Klein–Gordon levels of a spinless particle in the soft-core Coulomb potential, from both sides

In the continuum in two dimensions (ħ = c = 1, unit mass), (E − V)²ψ = (1 − ∇²)ψ with V = −2/√(r² + 0.25). Bound the lowest positive E for |m| = 2, |m| = 3 and |m| = 4. Errors are relative to the binding energy 1 − E.

Bounds are rounded outwards (lower ones down, upper ones up). Errors come from the printed numbers.

In each sector, and for any φ(r), completing a square gives 1 − ∇² ≥ M = 1 + φ′ + (2|m| + 1)φ/r − φ². A solution needs (E − V)² ≥ M somewhere, and V ≤ 0, so E ≥ inf L with L = V + √M. From above, a trial energy E < 1 is at or above the level once ⟨(E − V)²⟩ ≥ 1 + ⟨p²⟩ in some state, so any reduced radial function u gives E ≤ ⟨V⟩ + √(1 + ⟨p²⟩ − ⟨V²⟩ + ⟨V⟩²). From a simple start, and with coefficients from convex optimization, each step adds the term that does best and can be rounded and proved in interval arithmetic, with near ties going to the shorter formula. A few of the others, picked by rank, are compared with it, using unrounded and uncertified optima. The tables give L at a few radii, the lower bound's error, and the time to round and prove it. Errors are measured from the middle of a validated node count's interval.

Take |m| = 2.
1. With φ = 0.96, M = 4.8/r + 0.0784 and L ≥ 0.276, tightest at r ≈ 0.55 and ∞.
2. Adding r/(1 + r²) removes 99% of the error. That gain would be 99.7% as large with 1/(2 + r) and 93% with 1/(0.2 + r). With φ = 0.8 + 0.93r/(1 + r²), M = 4/r + 0.36 + 5.58/(1 + r²) − 1.488r/(1 + r²) − 2.7249r²/(1 + r²)² and L ≥ 0.591, tightest at r ≈ 2.7.
3. Adding 1/(1 + r) removes 51% of the error. That gain would be 94% as large with r/(2 + r) and 28% with r/(5 + r). With φ = 0.8049 + 0.7r/(1 + r²) + 0.23/(1 + r), M = 4.0245/r + 0.35213599 + 1.15/(r(1 + r)) − 0.370254/(1 + r) + 4.2/(1 + r²) − 1.12686r/(1 + r²) − 0.2829/(1 + r)² − 0.322r/((1 + r)(1 + r²)) − 1.89r²/(1 + r²)² and L ≥ 0.5932, tightest at r ≈ 0.84, 2.3 and ∞.
4. Adding r e^(−r) removes 47% of the error. That gain would be 90% as large with e^(−0.5r) and 46% with r/(0.04 + r²). With φ = 0.78 + 0.92r/(1 + r²) + 0.18/(1 + r) − 0.17r e^(−r), φ′ + 5φ/r = 3.9/r + 1.84(3 + 2r²)/(1 + r²)² + 0.18(5 + 4r)/(r(1 + r)²) + 0.17(r − 6)e^(−r) and L ≥ 0.5942, tightest at r ≈ 2.0 and 4.1.
A node count gives 0.595310 < E < 0.595311.
step | L(0.6) | L(1.3) | L(2.3) | L(3.7) | L(6) | error | time
1 | 0.282 | 0.506 | 0.622 | 0.637 | 0.605 | 79% | 20 ms
2 | 0.5925 | 0.6027 | 0.5917 | 0.5927 | 0.5976 | 1.1% | 70 ms
3 | 0.6094 | 0.5953 | 0.5934 | 0.5954 | 0.5980 | 0.52% | 0.2 s
4 | 0.6048 | 0.5957 | 0.5944 | 0.5943 | 0.5960 | 0.27% | 0.2 s
u = r^(5/2) e^(−1.1r) has ⟨p²⟩ = 1.21, ⟨V⟩ ≈ −0.84334 and ⟨V²⟩ ≈ 0.84567, so the root is about 1.44068 and E ≤ 0.5974 (0.52%). u = r^2.25 e^(−0.995r) has ⟨p²⟩ ≈ 1.225745, ⟨V⟩ ≈ −0.844880 and ⟨V²⟩ ≈ 0.863106, so the root is about 1.440993 and E ≤ 0.59612 (0.20%). The Schrödinger level, near 0.6936 with its rest mass, is too high by about 24%.

Take |m| = 3. As V ≥ −2/r, N = ½ + √(9 − 4) ≈ 2.73607 gives E ≥ N/√(N² + 4) ≥ 0.8073 (2.9%).
1. With φ = 0.82, M = 5.74/r + 0.3276 and L ≥ 0.572, tightest at r ≈ 0.61 and ∞.
2. Adding 1/(0.5 + r) removes 99.9% of the error. That gain would be 99.7% as large with r/(0.2 + r). With φ = 0.5816 + 0.74/(0.5 + r), M = 4.0712/r + 0.66174144 + 5.18/(r(0.5 + r)) − 0.860768/(0.5 + r) − 1.2876/(0.5 + r)² and L ≥ 0.81243, tightest at r ≈ 3.3 and 8.2.
3. Adding e^(−2r) removes 66% of the error. That gain would be 92% as large with r e^(−2r). With φ = 0.5821 + 0.73/(0.5 + r) − 0.57e^(−2r), M = 4.0747/r + 0.66115959 + 5.11/(r(0.5 + r)) − 0.849866/(0.5 + r) − 1.2629/(0.5 + r)² − 3.99e^(−2r)/r + 1.803594e^(−2r) + 0.8322e^(−2r)/(0.5 + r) − 0.3249e^(−4r) and L ≥ 0.812612, tightest at r ≈ 1.3, 3.9 and 12.
A node count gives 0.8127045 < E < 0.8127046.
step | L(2) | L(3.3) | L(5.2) | L(7.7) | L(10) | error | time
1 | 0.818 | 0.838 | 0.814 | 0.777 | 0.750 | 129% | 20 ms
2 | 0.81396 | 0.81245 | 0.81247 | 0.81243 | 0.81244 | 0.15% | 80 ms
3 | 0.813388 | 0.812661 | 0.812652 | 0.812649 | 0.812624 | 0.049% | 0.2 s
u = r^(7/2) e^(−0.71r) has ⟨p²⟩ = 0.5041, ⟨V⟩ ≈ −0.402402 and ⟨V²⟩ ≈ 0.187504, so the root is about 1.215945 and E ≤ 0.81355 (0.45%). u = r^2.98 e^(−0.608r) has ⟨p²⟩ ≈ 0.5121995, ⟨V⟩ ≈ −0.4043617 and ⟨V²⟩ ≈ 0.1943894, so the root is about 1.2170943 and E ≤ 0.812733 (0.015%).

Take |m| = 4. As V ≥ −2/r, N = ½ + √(16 − 4) ≈ 3.96410 gives E ≥ N/√(N² + 4) ≥ 0.89280 (0.58%).
1. With φ = 0.69, M = 6.21/r + 0.5239 and L ≥ 0.723, tightest at r ≈ 0.63 and ∞.
2. Adding r/(0.5 + r) removes 99.98% of the error. That gain would be about as large with r/(0.25 + r²). With φ = 1.559 − 1.1117r/(0.5 + r), M = 14.031/r − 1.430481 − 11.117/(0.5 + r) + 3.4662806r/(0.5 + r) + 1.1117r/(0.5 + r)² − 1.23587689r²/(0.5 + r)² and L ≥ 0.893379, tightest at r ≈ 9.6.
3. Adding e^(−0.5r) removes 91% of the error. That gain would be about as large with r/(25 + r²). With φ = 1.535 − 1.08657r/(0.5 + r) + 0.0123e^(−0.5r), φ′ + 9φ/r = 13.815/r − 4.34628(5 + 9r)/(1 + 2r)² + 0.00615(18/r − 1)e^(−0.5r) and L ≥ 0.8934122, tightest at r ≈ 4.2 and 11.
A node count gives 0.89341566 < E < 0.89341567.
step | L(4) | L(6.4) | L(9.4) | L(13) | L(20) | error | time
1 | 0.945 | 0.911 | 0.876 | 0.847 | 0.813 | 160% | 30 ms
2 | 0.893488 | 0.893435 | 0.893380 | 0.893415 | 0.893558 | 0.034% | 0.1 s
3 | 0.8934126 | 0.8934132 | 0.8934128 | 0.8934137 | 0.8934424 | 0.0033% | 0.2 s
u = r^(9/2) e^(−0.51r) has ⟨p²⟩ = 0.2601, ⟨V⟩ ≈ −0.226144 and ⟨V²⟩ ≈ 0.057447, so the root is about 1.119729 and E ≤ 0.89359 (0.16%). u = r^4.02 e^(−0.452r) has ⟨p²⟩ ≈ 0.256419539, ⟨V⟩ ≈ −0.224339359 and ⟨V²⟩ ≈ 0.057370622, so the root is about 1.117755369 and E ≤ 0.89341601 (0.00032%).

Without the node counts, the best bounds above put the steps from one of these levels to the next between 0.2164 and 0.2186, and between 0.08067 and 0.08081.